40 particles with the Gaussian core exp(−2r²) in a periodic 2D cell

40 identical classical particles lie in a periodic cell of area 40, which is a 1 : 2 rectangle. They and their images interact by v(r) = exp(−2r²). Enclose e₀, the least value of the energy per particle e.

Bounds, including those on the frustration, are rounded outwards (lower ones down, upper ones up). Gaps come from the printed bounds.

The edges are 4.472, 8.944, and the wave exp(2πik·x) with indices (n₁ n₂) has k² = q/80, where q = 4n₁² + n₂². Take Ewald's split v = s + w with w = v and s = 0, as this Gaussian is wide, and let a hat denote the Fourier transform. Then e = b + ½ Σ s(r) + ½ Σ m ŵ(k). The first sum is over a particle's partners and images, averaged over particles, and the second over k ≠ 0, with m = |Σ exp(2πik·x)|²/1600. The constant is b = [ŵ(0) − w(0)]/2 = 0.285398163. Both sums are nonnegative, so e₀ ≥ 0.2853.

A Bravais lattice fits if its reciprocal basis has integer indices with determinant ±40. The best found are:
basis | q | first three r (partners) | ½ Σ m ŵ | e, at most
(4 5) (4 −5) | 89, 89 | 1.055 (4), 1.118 (2), 1.789 (2) | 0.01625853 | 0.30165670
(2 −8) (3 8) | 80, 100 | 1 (2), 1.118 (4), 1.803 (4) | 0.01788 | 0.30328
(4 −4) (1 9) | 80, 85 | 1 (2), 1.031 (2), 1.25 (2) | 0.020305 | 0.30571
(4 3) (0 10) | 73, 100 | 0.955 (2), 1.118 (2), 1.188 (2) | 0.022164 | 0.30757
None of 304 numerical descents beats the first.

Following Delsarte and Yudin, move a function g(x) = Σ g_k cos(2πk·x)/40 from the first sum to the second. Both stay nonnegative if g lies below s summed over images and g_k ≥ −ŵ(k), and the bound rises by [g₀ − g(0)]/2. Linear programs find g, and Taylor bounds on boxes prove the inequality. Gaps are relative to the 0.0163 between b and the upper bound. Unused waves have g_k = 0, so their ½ Σ m ŵ is dropped, which is listed for the best trial on the same scale. The relaxed (dual) optimum can give an unused wave an impossible m ≤ −0.002, and the first with k² < 5.5 is named.
q up to | waves | lower bound | gap | dropped | violated | seconds
25 | 42 | no gain | – | 100% | m(3 1) = −0.0025 | 0.04
53 | 88 | no gain | – | 100% | m(3 8) = −0.0084 | 0.04
89 | 142 | 0.2892 | 76% | 20% | m(5 0) = −0.022 | 0.6
173 | 274 | 0.301368 | 1.8% | under 0.1% | m(3 12) = −0.20 | 1.4 (second of two passes)
265 | 424 | 0.30165654 | 0.00098% | under 0.1% | – | 2.2 (second of two passes)
So 0.30165654 ≤ e₀ ≤ 0.30165670. The smallest gaps also reflect the solver's tolerance, which tightens from row to row.

Some waves of the best certificate, with m averaged over those related by symmetry (uncertified; 0 means zero within the solvers' tolerance):
indices | number | q | k | ŵ | ŵ + g_k | m, relaxed | m, trial
(0 1) | 2 | 1 | 0.112 | 1.48 | 1.33 | 0 | 0
(0 2) | 2 | 4 | 0.224 | 1.23 | 1.09 | 0 | 0
(1 0) | 2 | 4 | 0.224 | 1.23 | 1.09 | 0 | 0
(1 8) | 4 | 68 | 0.922 | 0.0237 | 0.00494 | 0 | 0
(3 6) | 4 | 72 | 0.949 | 0.0185 | 0.00273 | 0 | 0
(4 3) | 4 | 73 | 0.955 | 0.0174 | 0.00188 | 0 | 0
(2 8) | 4 | 80 | 1.000 | 0.0113 | 4.1×10⁻⁷ | 0 | 0
(4 4) | 4 | 80 | 1.000 | 0.0113 | 0.00031 | 0 | 0
(0 9) | 2 | 81 | 1.006 | 0.0106 | 2.9×10⁻⁶ | 0 | 0
(1 9) | 4 | 85 | 1.031 | 0.00830 | 1.3×10⁻⁷ | 0 | 0
(3 7) | 4 | 85 | 1.031 | 0.00830 | 1.3×10⁻⁷ | 0 | 0
(4 5) | 4 | 89 | 1.055 | 0.00648 | 0 | 1 | 1
(2 9) | 4 | 97 | 1.101 | 0.00396 | 1.1×10⁻⁷ | 0 | 0
(0 10) | 2 | 100 | 1.118 | 0.00329 | 0 | 1 | 1
(3 8) | 4 | 100 | 1.118 | 0.00329 | 2.4×10⁻⁷ | 0 | 0
(4 6) | 4 | 100 | 1.118 | 0.00329 | 3.7×10⁻⁶ | 0 | 0
(5 0) | 2 | 100 | 1.118 | 0.00329 | 3.2×10⁻⁷ | 0 | 0
(5 1) | 4 | 101 | 1.124 | 0.00309 | 1.6×10⁻⁷ | 0 | 0
(1 10) | 4 | 104 | 1.140 | 0.00257 | 0.00049 | 0 | 0
(5 2) | 4 | 104 | 1.140 | 0.00257 | 1.3×10⁻⁷ | 0 | 0

The infinite triangular crystal has e = 0.30119394. This cell provably frustrates it, by between 0.000462 and 0.000463 per particle.